Rotational levels of ¹²¹Sb³¹P up to J = 80

For the ¹Σ⁺ state of ¹²¹Sb³¹P, let ρ = r/(2.231 Å) > 0 be the scaled bond length and z = 1 − 1/ρ. At rotational quantum number J, in cm⁻¹,

H_J = 0.1374(−d²/dρ² + J(J + 1)/ρ²) + V, V = 448700z² − 567000z³ − 1075000z⁴ + 952000z⁵ + 45000000z⁶.

The constant B = 0.1374 belongs to the reduced mass 24.657 u. V was fitted to CCSD(T)/def2-TZVPP energies from 1.99 to 2.50 Å (rms error 3 cm⁻¹ about its unrounded minimum) and made to keep a single well outside that range; the rounded numbers define H_J.

Bound the lowest eigenvalue E(J) for J ≤ 80, and the rotational constant B₀ = 0.1374⟨1/ρ²⟩ of the J = 0 state. All claims are about this model, not about experiment.

Bounds, including the coefficients of linear ones, the range of B₀'s percentage change and any figure marked "at least", are rounded outwards (lower ones down, upper ones up). Gaps and percentages come from the printed numbers.

By Sturm's theorem V ≥ 364400(z − 0.00022)² − 0.1 for all z < 1. The right side is Kratzer's potential, 364400/ρ² − 728639.7/ρ + 364239.6. Its 1/ρ² term joins the centrifugal one, leaving a Coulomb problem at any J. With g = 364400/0.1374 = 2652110.63 and n = ½ + √(g + (J + ½)²),

E(J) ≥ 364400·0.99978²·(1 − g/n²) − 0.1.

At J = 0, n = 1629.030281 and E ≥ 223.4; at J = 80, n = 1631.018591 and E ≥ 1110.4. The curve 366000(z − 0.0006)² − 1, also under V and with its own g = 2663755.46, gives a lower bound β on the next level when n is raised by 1.

Trial functions ρ^p exp(−bρ) have rational moments. For J = 0 take p = 1801.95 and b = 1800, so that (3603.9 − k)⟨zᵏ⁺¹⟩ = (3.9 − 2k)⟨zᵏ⟩ + k⟨zᵏ⁻¹⟩ and ⟨z⟩ = 0.00108, ⟨z²⟩ = 0.0002781249, ⟨z³⟩ = 5.932×10⁻⁷, ⟨z⁴⟩ = 2.314×10⁻⁷, ⟨z⁵⟩ = 3.96×10⁻¹⁰ and ⟨z⁶⟩ = 3.21×10⁻¹⁰. The kinetic energy is 0.1374·1800²/3602.9 = 123.5605 and ⟨V⟩ = 124.7946 − 0.3363 − 0.2487 + 0.0004 + 0.0144. The sum ε, rounded up below, is an upper bound, and with the variance σ² Temple's lower bound is ε − σ²/(β − ε).

J | Kratzer's bound | p | b | ε | σ² | β | Temple's bound
0 | 223.4 | 1801.95 | 1800 | 247.785 | 40.9 | 670 | 247.687
20 | 281.1 | 1802.2 | 1800 | 305.377 | 40.9 | 727.5 | 305.280
40 | 448.3 | 1802.86 | 1800 | 472.584 | 40.8 | 894.3 | 472.486
60 | 725.0 | 1800 | 1796 | 749.157 | 41.3 | 1170.2 | 749.058
80 | 1110.4 | 1798.5 | 1793 | 1134.688 | 41.6 | 1554.7 | 1134.588

At J = 80 the gap between the bounds, relative to the rotational energy 886.9, is 2.7% with Kratzer's curve (200 ms) and 0.011% with Temple's (80 ms, given β). Mixing in the powers ρ^(p−2) to ρ^(p+2) gives [1134.658533, 1134.658559], or 2.9×10⁻⁶% (5 ms, given β, p and b), and with ρ^(p−4) to ρ^(p+4) the gap is 1.1×10⁻⁷% (7 ms). Those nine functions give 247.757292 ≤ E(0) ≤ 247.757293, 305.349217 ≤ E(20) ≤ 305.349218, 472.555508 ≤ E(40) ≤ 472.555509, 749.128655 ≤ E(60) ≤ 749.128656 and 1134.658554 ≤ E(80) ≤ 1134.658555.

H_J is linear in λ = J(J + 1), so E is a minimum of linear functions and concave in λ. It lies above the chord from λ = 0 to 6480, and below the line given by the J = 0 trial function, whose ⟨1/ρ²⟩ is 3600²/(3603.9·3602.9). For all 81 values of J at once,

247.757 + 0.136867λ ≤ E(J) ≤ 247.785 + 0.137141λ.

At J = 40 (λ = 1640) this reads 472.21888 ≤ E ≤ 472.69624. The chord loses 0.34 there, against 24 for Kratzer's curve.

B₀ is the slope at λ = 0, so it lies between the slopes of the chords on either side. The operator is just as well defined for the unphysical λ = ±¼. Thirteen functions give E ≥ 247.7230070279 at λ = −¼, E ≤ 247.7572923740 at 0 and E ≥ 247.7915777147 at ¼, so 0.137141362 ≤ B₀ ≤ 0.137141385. Zero-point motion thus changes the rotational constant of ¹²¹Sb³¹P by −0.1883% to −0.1882%. Dunham's first-order estimate, with ω = 2√(0.1374·448700) and a₁ = −567000/448700 − 2, is B + 3B²(1 + a₁)/ω = 0.137141832, too high by at least 4.4×10⁻⁷.

Concavity also makes the rigid rotor E(0) + B₀λ an upper bound. Its certified excess, beside the usual centrifugal estimate (0.1374²/448700)λ², is:

J | excess | estimate
20 | [0.007446, 0.007458] | 0.0074219
40 | [0.113616, 0.113657] | 0.113163
60 | [0.566020, 0.566108] | 0.56361
80 | [1.77476, 1.77492] | 1.76672

At J = 80 the estimate is too low by at least 0.0080.

Gaps and ratios use the printed bounds unless stated. Intermediate decimals and uncertified values are each rounded from full precision.